Do 6dπ and 6hπ cross in PO²²⁺?

An electron in ℝ³ has H = −½Δ − 15/r_A − 8/r_B in atomic units, with A and B fixed R apart. In ξ = (r_A+r_B)/R and η = (r_B−r_A)/R, the level 6dπ has axial angular momentum m = 1, 3 nodes in ξ and one node in η, and 6hπ has m = 1, no node in ξ and 4 nodes in η (the names are those of the united atom). Are their energies E(R) ever equal?

Bounds are rounded outwards (lower ones down, upper ones up). The column "apart by at least" and the percentage come from the printed bounds.

6dπ starts from charge 23's 6d as −529/72 − (529/189)R². 5pπ and 6dπ never cross, so at large R they end at −9/2 (n = 5 on A) and −25/8 (n = 6 on A), 6dπ with parabolic numbers n₁ = 3, n₂ = 1. There it is about −25/8 − 8/R + 48/(5R²).
6hπ starts from charge 23's 6h as −529/72 − 0.4110R². 2pπ, 3dπ, 4fπ, 5gπ and 6hπ never cross, so at large R they end at −225/8 (n = 2 on A), −25/2 (n = 3 on A), −8 (n = 2 on B), −225/32 (n = 4 on A) and −9/2 (n = 5 on A), 6hπ with parabolic numbers n₁ = 0, n₂ = 3. There it is about −9/2 − 8/R − 12/R².
These series put 6dπ lower at small R and 6hπ lower at large R.

With E = −2p²/R², 2r_Ar_B(H−E) is the sum of X = −∂(ξ²−1)∂ + 1/(ξ²−1) + p²(ξ²−1) − 23Rξ on ξ > 1 and Y = −∂(1−η²)∂ + 1/(1−η²) + p²(1−η²) − 7Rη on |η| < 1. 6dπ pairs X's fourth eigenvalue α with Y's second β, and 6hπ the lowest with the fifth. As α + β grows with p and vanishes at the level, a level is above a trial energy exactly when its α + β > 0 there. On Laguerre and Legendre series, X and Y are diagonal plus a sum of squares. Dropping the squares beyond a cut gives exact floors under α and β, and zeroing the coefficients beyond it gives ceilings.
At R = 0.25 and p = 0.4805, 6dπ has α ≤ −6.21 and β ≤ 6.17, so α + β ≤ −0.04; 6hπ has α ≥ −30.07 and β ≥ 30.13, so α + β ≥ 0.06. So 6dπ < −2(0.4805/0.25)² < 6hπ.
At R = 0.4 and p = 0.768, 6dπ has α ≥ −6.33 and β ≥ 6.43, so α + β ≥ 0.1; 6hπ has α ≤ −30.5 and β ≤ 30.4, so α + β ≤ −0.1. So 6hπ < −2(0.768/0.4)² < 6dπ.
Hence they cross between 0.25 and 0.4. At 0.4, cuts at N Laguerre and L Legendre terms give:
N | L | 6hπ | 6dπ | apart by at least | time
5 | 6 | [−7.48, −7.41] | [−10.58, −7.27] | overlap | 10 ms
6 | 6 | [−7.48, −7.41] | [−9.78, −7.33] | overlap | 10 ms
7 | 6 | [−7.48, −7.41] | [−8.95, −7.33] | overlap | 10 ms
8 | 6 | [−7.48, −7.41] | [−8.28, −7.33] | overlap | 10 ms
10 | 6 | [−7.473, −7.413] | [−7.332, −7.331] | 0.081 | 10 ms

Bisecting [0.25, 0.4], with cuts that enclose each level to 1/30 of their difference before rounding:
R | 6dπ | 6hπ | lower | N, L (each the larger of the two levels')
0.3 | [−7.399, −7.398] | [−7.385, −7.384] | 6dπ | 13, 7
0.35 | [−7.372, −7.371] | [−7.399, −7.397] | 6hπ | 11, 7
0.32 | [−7.38929, −7.38928] | [−7.38980, −7.38978] | 6hπ | 12, 8
0.31 | [−7.3942, −7.3941] | [−7.3872, −7.3871] | 6dπ | 12, 8
0.315 | [−7.3919, −7.3917] | [−7.3885, −7.3884] | 6dπ | 12, 8
0.318 | [−7.3904, −7.3903] | [−7.3893, −7.3892] | 6dπ | 12, 8
0.319 | [−7.38981, −7.38980] | [−7.38953, −7.38952] | 6dπ | 12, 8
A crossing lies in [0.319, 0.32], a range of 0.31%. The product RE falls as R grows, by the virial theorem, so the energy there is between 0.32×(−7.3893)/0.319 ≥ −7.413 and 0.319×(−7.3898)/0.32 ≤ −7.366, using long cuts for 6dπ's floor at 0.32 and its ceiling at 0.319.

There, uncertified, 6dπ has kinetic energy 7.23, ⟨ξ⟩ = 4.77 and ⟨η⟩ = −0.05 in its eigenfunctions of X and Y, and 6hπ has 7.48, 8.93 and −0.02, so the slopes differ by 0.25/0.319 ≈ 0.78. Both have m = 1, yet the non-crossing rule fails, because α is a further conserved quantity: about −6.28 for 6dπ and −30.2 for 6hπ.

Since RE falls, on a stretch [x, y] the difference 6dπ − 6hπ is at least (y × 6dπ's floor at y − x × 6hπ's ceiling at x)/y:
on [0.737, 0.8], (0.737×7.58 − 0.8×6.82)/0.8 ≥ 0.163;
on [0.688, 0.737], (0.688×7.55 − 0.737×6.91)/0.737 ≥ 0.138;
on [0.649, 0.688], (0.649×7.52 − 0.688×6.98)/0.688 ≥ 0.113;
on [0.617, 0.649], (0.617×7.51 − 0.649×7.03)/0.649 ≥ 0.109;
on [0.59, 0.617], (0.59×7.49 − 0.617×7.08)/0.617 ≥ 0.0822;
on [0.567, 0.59], (0.567×7.48 − 0.59×7.11)/0.59 ≥ 0.0784;
on [0.547, 0.567], (0.547×7.47 − 0.567×7.14)/0.567 ≥ 0.0665;
on [0.4, 0.4004], (0.4×7.414 − 0.4004×7.332)/0.4004 ≥ 0.0745.
With 18 more such stretches, not shown, that excludes a crossing from 0.4 to 0.8.